One electron on the bare nuclei of C₄H₄O₂ (SMILES CC#CC(=O)O)

The 10 nuclei of C₄H₄O₂ are fixed by this idealized Z-matrix, in bohr and degrees:
C1
C2 C1 2.75
C3 C2 2.25 C1 180
C4 C3 2.7 C2 180
O5 C4 2.3 C3 124
O6 C4 2.55 C3 114 O5 180
H7 C1 2.05 C2 111 O5 160
H8 C1 2.05 C2 111 H7 120
H9 C1 2.05 C2 111 H7 −120
H10 O6 1.85 C4 103 C3 180
One nonrelativistic electron in ℝ³ has H = −½Δ − Σ Zᵢ/rᵢ in atomic units. We enclose the deepest levels of this ion, C₄H₄O₂⁴³⁺.

Bounds are rounded outwards (lower ones down, upper ones up). Percentages come from the printed numbers.

Near a nucleus Z, the other 9 attract by Φ + U₁ + U₂ + …, where the multipole Uₗ has the angular mean square (Mₗrˡ)²/(2l+1), so M₁ is the field. Its 1s level should be near e = −Z²/2 − Φ. Distances are shown rounded, but all sums use them unrounded.
C1: Φ = 6/2.75 + 6/5 + 6/7.7 + 8/9.19 + 8/9.04 + 3×1/2.05 + 1/10.7 ≈ 7.473, so e ≈ −25.473. The fields, 0.79 from C2, 0.24 from C3, 0.24 from H7, 0.24 from H8 and 5 more, combine to M₁ = 1.07; M₂ = 0.263 and M₃ = 0.219.
C2: Φ = 6/2.75 + 6/2.25 + 6/4.95 + 8/6.52 + 8/6.42 + 3×1/3.98 + 1/8.05 ≈ 9.411, so e ≈ −27.411. The fields, 1.2 from C3, 0.79 from C1, 0.24 from C4, 0.19 from O6 and 5 more, combine to M₁ = 0.846; M₂ = 0.947 and M₃ = 0.141.
C3: Φ = 6/5 + 6/2.25 + 6/2.7 + 8/4.42 + 8/4.40 + 3×1/6.05 + 1/5.89 ≈ 10.382, so e ≈ −28.382. The fields, 1.2 from C2, 0.82 from C4, 0.41 from O6, 0.41 from O5 and 5 more, combine to M₁ = 0.084; M₂ = 1.02 and M₃ = 0.118.
C4: Φ = 6/7.7 + 6/4.95 + 6/2.7 + 8/2.3 + 8/2.55 + 3×1/8.65 + 1/3.47 ≈ 11.464, so e ≈ −29.464. The fields, 1.5 from O5, 1.2 from O6, 0.82 from C3, 0.24 from C2 and 5 more, combine to M₁ = 0.222; M₂ = 0.810 and M₃ = 0.479.
O5: Φ = 6/9.19 + 6/6.52 + 6/4.42 + 6/2.3 + 8/4.24 + 1/10.4 + 1/10.0 + 1/9.81 + 1/4.19 ≈ 7.961, so e ≈ −39.961. The fields, 1.1 from C4, 0.44 from O6, 0.31 from C3, 0.14 from C2 and 5 more, combine to M₁ = 1.99; M₂ = 0.614 and M₃ = 0.226.
O6: Φ = 6/9.04 + 6/6.42 + 6/4.40 + 6/2.55 + 8/4.24 + 1/9.51 + 1/10.0 + 1/10.3 + 1/1.85 ≈ 8.041, so e ≈ −40.041. The fields, 0.92 from C4, 0.44 from O5, 0.31 from C3, 0.29 from H10 and 5 more, combine to M₁ = 1.68; M₂ = 0.455 and M₃ = 0.194.

Cutting space into disjoint balls and their exterior, with Neumann conditions, lowers every level. For a nucleus alone in a ball of radius d, the slopes of hydrogen's regular s and p solutions at Zd give floors, in units of Z²: O (d = 1) has its first two levels above −0.501×64 and −0.159×64; C (d = 0.8) has its first two levels above −0.509×36 and −0.193×36; H (d = 0.6) has no level under −2.557. In C4's ball the others attract by at most Σ Z/(distance − 0.8) ≈ 6/6.9 + 6/4.15 + 6/1.9 + 8/1.5 + 8/1.75 + 3×1/7.85 + 1/2.67, which rounds up to 16.2. The exterior's potential is harmonic, so it is lowest on some ball's surface. For each ball, here are that attraction, the floors under its first two levels, and the floor under the potential on its surface.
ball | others | first | second | surface
C1 | 9.9 | −28.3 | −16.9 | −17.4
C2 | 12.6 | −31.0 | −19.6 | −20.1
C3 | 14.0 | −32.4 | −21.0 | −21.5
C4 | 16.2 | −34.6 | −23.2 | −23.7
O5 | 11.4 | −43.5 | −21.6 | −19.4
O6 | 11.5 | −43.6 | −21.7 | −19.5
H10 (the worst H) | 13.6 | −16.2 | – | −15.3
So at most 6 levels lie under ρ = −23.7, set by C4's surface, and the ground energy is at least −43.6, against −968 for the united atom.

With that count, Temple's lower bound lies about σ²/(−23.7 − e) under the energy of a trial function with variance σ². A plain 1s has σ² ≈ M₁²/Z² + 9M₂²/2Z⁴ + 45M₃²/Z⁶. The factor 1 + Σ Uₗ(1/(lZ²) + r/((l+1)Z)), over l ≤ L, cancels those multipoles and gains about 9M₁²/4Z⁴ + 15M₂²/2Z⁶ + 525M₃²/8Z⁸.
C1: σ² ≈ 1.07²/36 + 0.263²/288 + 0.219²/1037 ≈ 0.032, and with every remainder bounded it is at most 0.033, costing 0.033/1.77 = 0.019. Polarizing gains 0.0020 + 1.1×10⁻⁵ + 1.9×10⁻⁶, and leaves σ² ≤ 0.00049, 0.00012, 5.4×10⁻⁵ for L = 1, 2, 3.
C2: σ² ≈ 0.846²/36 + 0.947²/288 + 0.141²/1037 ≈ 0.023, and with every remainder bounded it is at most 0.024, costing 0.024/3.71 = 0.0065. Polarizing gains 0.0012 + 0.00014 + 7.8×10⁻⁷, and leaves σ² ≤ 0.0036, 0.00012, 6.9×10⁻⁵ for L = 1, 2, 3.
C3: σ² ≈ 0.084²/36 + 1.02²/288 + 0.118²/1037 ≈ 0.0038, and with every remainder bounded it is at most 0.0040, costing 0.0040/4.68 = 0.00085. Polarizing gains 1.2×10⁻⁵ + 0.00017 + 5.4×10⁻⁷, and leaves σ² ≤ 0.0038, 4.5×10⁻⁵, 3.1×10⁻⁵ for L = 1, 2, 3.
C4: σ² ≈ 0.222²/36 + 0.810²/288 + 0.479²/1037 ≈ 0.0039, and with every remainder bounded it is at most 0.0041, costing 0.0041/5.76 = 0.00071. Polarizing gains 8.6×10⁻⁵ + 0.00011 + 9.0×10⁻⁶, and leaves σ² ≤ 0.0027, 0.00030, 3.1×10⁻⁵ for L = 1, 2, 3.
O5: σ² ≈ 1.99²/64 + 0.614²/910 + 0.226²/5825 ≈ 0.062, and with every remainder bounded it is at most 0.063, costing 0.063/16.3 = 0.0039. Polarizing gains 0.0022 + 1.1×10⁻⁵ + 2.0×10⁻⁷, and leaves σ² ≤ 0.00063, 5.3×10⁻⁵, 4.0×10⁻⁵ for L = 1, 2, 3.
O6: σ² ≈ 1.68²/64 + 0.455²/910 + 0.194²/5825 ≈ 0.044, and with every remainder bounded it is at most 0.045, costing 0.045/16.3 = 0.0028. Polarizing gains 0.0016 + 5.9×10⁻⁶ + 1.5×10⁻⁷, and leaves σ² ≤ 0.00033, 2.9×10⁻⁵, 2.0×10⁻⁵ for L = 1, 2, 3.

Lehmann's method treats the 6 functions together: if (H−λ)(H−ρ) is negative on the span of m of them, m levels lie between λ and ρ. Terms between sites are bounded by Cauchy–Schwarz. This and Ritz's upper bounds take 0.7 s of interval arithmetic. The table has each level's enclosure without polarization, its widths before rounding as L grows, and the best enclosure.
level | near | L=0 | widths at L=1, 2, 3 | best | width/Φ
1 | O6 | [−40.0437, −40.0408] | 2×10⁻⁵, 2×10⁻⁶, 1×10⁻⁶ | [−40.042444, −40.042442] | 2×10⁻⁵%
2 | O5 | [−39.9653, −39.9613] | 4×10⁻⁵, 3×10⁻⁶, 2×10⁻⁶ | [−39.963602, −39.963599] | 4×10⁻⁵%
3 | C4 | [−29.46475, −29.46404] | 0.0005, 5×10⁻⁵, 8×10⁻⁶ | [−29.464254, −29.464245] | 8×10⁻⁵%
4 | C3 | [−28.38272, −28.38186] | 0.0008, 1×10⁻⁵, 1×10⁻⁵ | [−28.38206, −28.38204] | 0.0002%
5 | C2 | [−27.4178, −27.4114] | 0.001, 4×10⁻⁵, 3×10⁻⁵ | [−27.41290, −27.41286] | 0.0004%
6 | C1 | [−25.492, −25.473] | 0.0003, 6×10⁻⁵, 3×10⁻⁵ | [−25.47524, −25.47520] | 0.0005%

The O levels spread over at least 0.0788, from O6 up to O5. The C levels spread over at least 3.98, from C4 up to C1. To more digits O5's e is in [−39.9613946, −39.9613945], so level 2 lies between 0.00220 and 0.00221 below it. The balls' −43.6 was 8.9% too low.